Relaxation of a shock in a biased exclusion process with up to 2 particles a site

A particle hops from a site with a to a neighbour with b at rate u(a)v(b) times 4/5 to the right and 1/5 to the left, where u(1…2) = 2, 1 and v(0…1) = 2, 3. Detailed balance makes minus the generator similar to a symmetric H = Σhᵢ on the infinite chain. Bound Δ, the infimum of its positive spectrum over finite changes to the empty chain, the full chain and the kink that is empty on the left and full on the right.

All bounds are rounded outwards (lower ones down, upper ones up). The percentage width comes from the printed bounds, as does the percentage after “more than”, which is rounded up.

By occupations, minus the generator has these nonzero blocks on one bond:
01 10: [[4,−4], [−16,16]]/5, eigenvalues 0, 4
02 11 20: [[2,−2,0], [−24,30,−6], [0,−8,8]]/5, characteristic polynomial x(5x² − 40x + 44), eigenvalues 0, (20 − 6√5)/5, (20 + 6√5)/5
12 21: [[3,−3], [−12,12]]/5, eigenvalues 0, 3
The largest eigenvalue of any block is at most 67/10. The slowest blocks on two bonds are
001 010 100: [[4,−4,0], [−16,20,−4], [0,−16,16]]/5, eigenvalues 0, 12/5, 28/5
002 011 020 101 110 200: [[2,−2,0,0,0,0], [−24,34,−6,−4,0,0], [0,−8,10,0,−2,0], [0,−16,0,20,−4,0], [0,0,−24,−16,46,−6], [0,0,0,0,−8,8]]/5, eigenvalues 0, 1.07, 1.63, 3.36, 7.72, …
012 021 102 111 120 201 210: [[7,−3,−4,0,0,0,0], [−12,14,0,−2,0,0,0], [−16,0,18,−2,0,0,0], [0,−24,−24,60,−6,−6,0], [0,0,0,−8,11,0,−3], [0,0,0,−8,0,12,−4], [0,0,0,0,−12,−16,28]]/5, eigenvalues 0, 1.09, 2.28, 3.00, 4.37, …
022 112 121 202 211 220: [[2,−2,0,0,0,0], [−24,33,−3,−6,0,0], [0,−12,15,0,−3,0], [0,−8,0,10,−2,0], [0,0,−12,−24,42,−6], [0,0,0,0,−8,8]]/5, eigenvalues 0, 1.03, 1.62, 2.74, 7.34, …
122 212 221: [[3,−3,0], [−12,15,−3], [0,−12,12]]/5, eigenvalues 0, 9/5, 21/5

Upper bounds. A lone particle or hole has the band w(1 − (4/5)cos k), with w = 4 or 3, so Δ ≤ 3/5. A kink's sector has exactly one zero mode, so by min–max the second level of any truncation is at least Δ. The configurations …0022…, …001122…, …0010122…, …002022…, …0012122… give [[2,−2,0,0,0], [−24,37,−4,−6,−3], [0,−16,27,0,0], [0,−8,0,12,0], [0,−12,0,0,22]]/5, whose lowest level is about 0.0633 and whose second is at most 2.03. A droplet, a few particles in the empty chain or holes in the full one, has no zero mode, so its first level counts. It is taken up to translation, at k = 0. Keeping more and more configurations:
sector of | configurations kept | Δ ≤ | seconds, including any abandoned larger truncations
…0022… | 5, 19, 147 | 2.03, 1.13, 0.717 | 0.7
…00122… | 6, 22, 164 | 2.35, 1.32, 0.804 | 0.7
…00200… | 3, 5, 9, 15, 31 | 0.984, 0.923, 0.914, 0.914, 0.914 | 0.05
…002100… | 8, 19, 53, 134, 526 | 1.45, 1.25, 1.22, 1.22, 1.22 | 1
…22022… | 3, 5, 9, 15, 31 | 0.899, 0.840, 0.828, 0.828, 0.828 | 0.05
…220122… | 8, 19, 53, 134, 526 | 1.26, 1.13, 1.11, 1.11, 1.11 | 1

Lower bounds. Let εₘ be the least nonzero level of m consecutive terms with open ends. Terms more than 1 apart commute, so their products are ≥ 0, and ‖h‖ ≤ 6.7. Squaring the block and adding its translates, as Knabe did, then gives Δ ≥ (mεₘ − 6.7)/(m − 1), which no length below makes positive. Gosset and Mozgunov's weights j(m + 1 − j) on the terms give (28/27)(ε₆ − 201/280) at m = 6. More flexibly, a semidefinite program makes Σᵢⱼhᵢhⱼ/(m − |i − j|) − γΣhᵢ/m + Y⊗1 − 1⊗Y ≥ 0 on the block, where Y acts on the excited states of m − 1 terms, within each class of strings that they connect. Over all translates Y cancels and only distant products are missing, so H² ≥ γH and Δ ≥ γ.
m | largest matrix | εₘ ≥ | particles in it | Gosset–Mozgunov | unknowns in Y | γ | seconds
2 | 7 | 1.033 | 4 | none | 5 | 0.404 | 0.03
3 | 19 | 0.8937 | 4 | none | 57 | 0.5986 | 0.07
4 | 51 | 0.8111 | 6 | none | 513 | 0.599999 | 0.3
5 | 141 | 0.7645 | 8 | none | – | not run | 0.05
6 | 393 | 0.7331 | 8 | 0.0158 | – | not run | 0.4

What mattered at m = 4. Each version of that inequality is limited by a worst block state (uncertified), whose products at distance 0, 1, … add up to about the best γ, in units of its energy. With Y = 0 it has 19, 38, 32, 11% of its energy on successive terms, whereas Y forces equal shares.
version | % of its energy in the leading parts of h, by particles n on the bond | products by distance | γ
Y = 0 | n = 3: 62, n = 2: 38 | 2.557, −2.189, 0.0002, ≈0 | 0.368
no products beyond distance 1 | n = 2: 53, n = 3: 38, n = 1: 9 | 2.328, −1.739 | 0.588
full | n = 3: 100 | 3.000, −2.400, ≈0, ≈0 | 0.599999

So 0.599999 ≤ Δ ≤ 3/5, a width of under 0.001% of the upper bound. No kink or droplet has a positive level more than 0.00017% below the lower of the lone particle's and hole's bands.